Bose–Bose mixture on the square-kagome lattice at filling 1/2 + 1/2

Each site of the infinite square-kagome lattice (a square array of squares of A sites, whose facing sides form triangles with a shared tip B) holds any number of bosons a and b, with n = n_a + n_b. An A site (2/3 of all) has 2 square bonds and 2 tip bonds, and a B site has 4 tip bonds.
H = −Σ_square K_ij − 2 Σ_tip K_ij + Σ u_i, with K_ij = a_i†a_j + b_i†b_j + h.c. and u = 30n_a(n_a − 1) + 30n_b(n_b − 1) + 120n_a n_b.
Bound e, the lowest energy per site at mean density ⟨n_a⟩ = 1/2 and ⟨n_b⟩ = 1/2.

Bounds and percentage ranges are rounded outwards (lower ends down, upper ends up). Gaps and other percentages come from the printed numbers.

Anderson's bound writes H as a sum of overlapping cluster Hamiltonians h, each at least its lowest level. A chemical potential handles the density: replacing u by v = u − 20n shifts e by −20. Each h conserves N = Σ n, so small N can be diagonalized (levels at or near the minimum are rounded down, to certified floors). For the tail of large N, h is bounded by a sum of one-site floors, since ±K_ij ≤ n_i + n_j, and minimizing over the composition gives u ≥ 30n² − 30n.
A square bond has h = −K₁₂ + (1/6)(v₁ + v₂). On |a, b⟩, |ab, 0⟩ (symmetrized) it is [−20/3, −2; −2, 40/3]. For N = 0…2 the lowest levels, with their (N_a, N_b), are 0, −4.333 (1, 0), −7.0519 (2, 0). For whole n the floor is 5n² − (28/3)n ≥ 5n − 28/3 on each end, so h ≥ 5N − 56/3, which is at least −3.6667 from N = 3 on.
A tip bond, from A to B, has h = −2K₁₂ + (1/3)v₁ + ¼v₂. On |0, ab⟩, |b, a⟩, |a, b⟩, |ab, 0⟩ it is [20, −2, −2, 0; −2, −35/3, 0, −2; −2, 0, −35/3, −2; 0, −2, −2, 80/3]. For N = 0…2 the lowest levels, with their (N_a, N_b), are 0, −8 (1, 0), −12.5394 (2, 0). For whole n the floor is 10n² − (56/3)n ≥ 8n − 50/3 on A and 7.5n² − 14.5n ≥ 8n − 15 on B, so h ≥ 8N − 95/3, which is at least −7.6667 from N = 3 on.
So e ≥ 20 + 2/3 × (−7.0519) + 4/3 × (−12.5394) ≥ −1.421.

For the star of bonds around an A site, let h be 0.82u − 23.4n at the centre, plus the mean of 0.04u − 1.1n − K over its 2 square neighbours, plus the mean of 0.08u − 2.15n − 1.96K over its 2 tip neighbours. For N = 0…8 the lowest levels, with their (N_a, N_b), are 0, −23.507 (1, 0), −24.818 (2, 0), −25.916 (3, 0), −26.545 (4, 0), −27.0817 (5, 0), −26.615 (6, 0), −25.978 (7, 0), −25.003 (8, 0), and none is below −23.668 from there to N = 11. For whole n the floor is 24.6n² − 50.96n ≥ 2.55n − 28.91 on the centre, 0.6n² − 1.65n ≥ 2.55n − 7.2 on each of 2 tips and 1.2n² − 3.255n ≥ 2.55n − 6.81 on each of 2 tips, so h ≥ 2.55N − 56.93, which is at least −26.33 from N = 12 on.
For the star of bonds around a B site, let h be 0.84u − 23.5n at the centre, plus the mean of 0.28u − 6.6n − 4.08K over its 4 tip neighbours. For N = 0…9 the lowest levels, with their (N_a, N_b), are 0, −23.689 (1, 0), −25.791 (2, 0), −27.685 (3, 0), −29.359 (4, 0), −30.7777 (5, 0), −29.04 (6, 0), −26.881 (7, 0), −24.304 (8, 0), −21.238 (9, 0). For whole n the floor is 25.2n² − 52.78n ≥ 6n − 33.58 on the centre and 2.1n² − 4.77n ≥ 6n − 13.41 on each of 4 tips, so h ≥ 6N − 87.22, which is at least −27.22 from N = 10 on.
The stars add up to H with u replaced by u − 27.8n, so e ≥ 27.8 + 2/3 × (−27.0817) + 1/3 × (−30.7777) ≥ −0.514.

Trial states bound e from above. The best Gutzwiller product of one-site states that was found without phase separation has n = 1. On-site energy 0 and hopping 0 give e ≤ 0.000. Products of clusters of 2 sites, holding 1/4 of the square bonds and 1/4 of the tip bonds, give −0.099. Those of 3 sites, holding 1/2 of the square bonds and 1/2 of the tip bonds, give −0.212. A pair gas starts from n = 1 everywhere, each boson in the same superposition, with energy 0. Exciting a bond to the normalized first-order correction to its two sites costs Δ = 72, with matrix element τ = 0.6√10 and 1.2√10 on square and tip bonds. Let ψ be the square root of a distribution that excites disjoint bonds with weight y² each, y = 0.026 and 0.052. As ψ ≥ 0 and no off-diagonal element of H is positive, other hops can be dropped, and a bond that is excited with probability w adds at most w(Δ − 2τ/y). The monomer–dimer recursion gives w ≥ 0.0006674 and 0.002664. With 2/3 and 4/3 bonds per site that adds at most −0.295, so e ≤ −0.295. Separating the species, each at density 1, in a Mott state dressed with particle–hole pairs, gives 1/2 × (−0.390) + 1/2 × (−0.390), or e ≤ −0.390.

In the table, a cluster's bonds first have equal weights within a class, each with its share of its ends. Then each u, n_a, n_b and bond gets its own weight. The chemical potential is optimized for every entry. Sectors up to the listed N (lower for a row's smaller clusters) are certified one by one, on symmetric states, which hold the lowest level by Perron–Frobenius. A star's rim is the bonds among its tips. Gaps from the reweighted bounds to −0.390 are relative to T = 0.764, the size of the retained hopping energy in the phase-separated state.
clusters | sites | N ≤ | states in the largest sector | e ≥ (equal) | e ≥ (reweighted) | gap | seconds
bonds | 2, 2 | 18 | 100 | −1.419 | −1.415 | 134% | 3
pairs of adjacent bonds of one class | 3, 3, 3 | 6 | 52 | −0.989 | −0.852 | 60% | 0.9
triangles | 3 | 6 | 52 | −0.892 | −0.892 | 66% | 0.2
4-rings + tip bonds | 4, 2 | 8 | 177 | −1.298 | −1.275 | 116% | 0.7
stars | 5, 5 | 11 | 7480 | −0.640 | −0.514 | 16% | 25
stars with their rims | 5, 5 | 9 | 4428 | −0.672 | −0.514 | 16% | 12

Once averaged over the lattice's symmetries, a state has the same ⟨n⟩, ⟨u⟩ and ⟨K⟩ throughout each class, and reweighting exploits that. The optimum of the equally weighted stars with their rims has these uncertified averages:
part | averages | its best share of the class's u or K
α: 1 A site of degree 4 | ⟨n⟩ = 1.00, ⟨u⟩ = 0.74 | 0.83
β: 2 A sites of degree 2 | ⟨n⟩ = 1.00, ⟨u⟩ = 0.67 | 0.04
γ: 2 B sites of degree 2 | ⟨n⟩ = 1.00, ⟨u⟩ = 0.87 | 0.17
2 square bonds α–β | ⟨K⟩ = 0.28 | 1.00
2 tip bonds α–γ | ⟨K⟩ = 0.41 | 0.49
2 tip bonds β–γ | ⟨K⟩ = 0.56 | 0.01
δ: 1 B site of degree 4 | ⟨n⟩ = 1.00, ⟨u⟩ = 1.11 | 0.83
ε: 4 A sites of degree 2 | ⟨n⟩ = 1.00, ⟨u⟩ = 0.51 | 0.13
4 tip bonds δ–ε | ⟨K⟩ = 0.41 | 0.50
2 square bonds ε–ε | ⟨K⟩ = 0.36 | <0.01
After reweighting, ⟨u⟩ = 0.56 on A sites, ⟨u⟩ = 0.82 on B sites, ⟨K⟩ = 0.24 to 0.29 on square bonds and ⟨K⟩ = 0.37 on tip bonds. Leaving the weights of n, of u or of the bonds unoptimized gives −0.612, −0.654 or −0.654. With all weights free, also making equivalent sites agree on every P(n) up to n = 4 adds nothing visible. Thus −0.514 ≤ e ≤ −0.390, and the Gutzwiller bound is too high by 51% to 68% of T.

With the hopping scaled by s, using reweighted pairs of adjacent bonds of one class:
s | e ≥ | Gutzwiller e ≤
1/4 | −0.049 | 0.000
1/2 | −0.201 | 0.000
3/4 | −0.466 | 0.000
5/4 | −1.362 | 0.000
3/2 | −1.994 | 0.000
2 | −3.600 | −0.020
As e is concave in s, the true hopping energy at s = 1 is at least (−1.994 + 0.39)/0.5 = −3.208 and at most (−0.39 + 0.049)/0.75 < −0.454.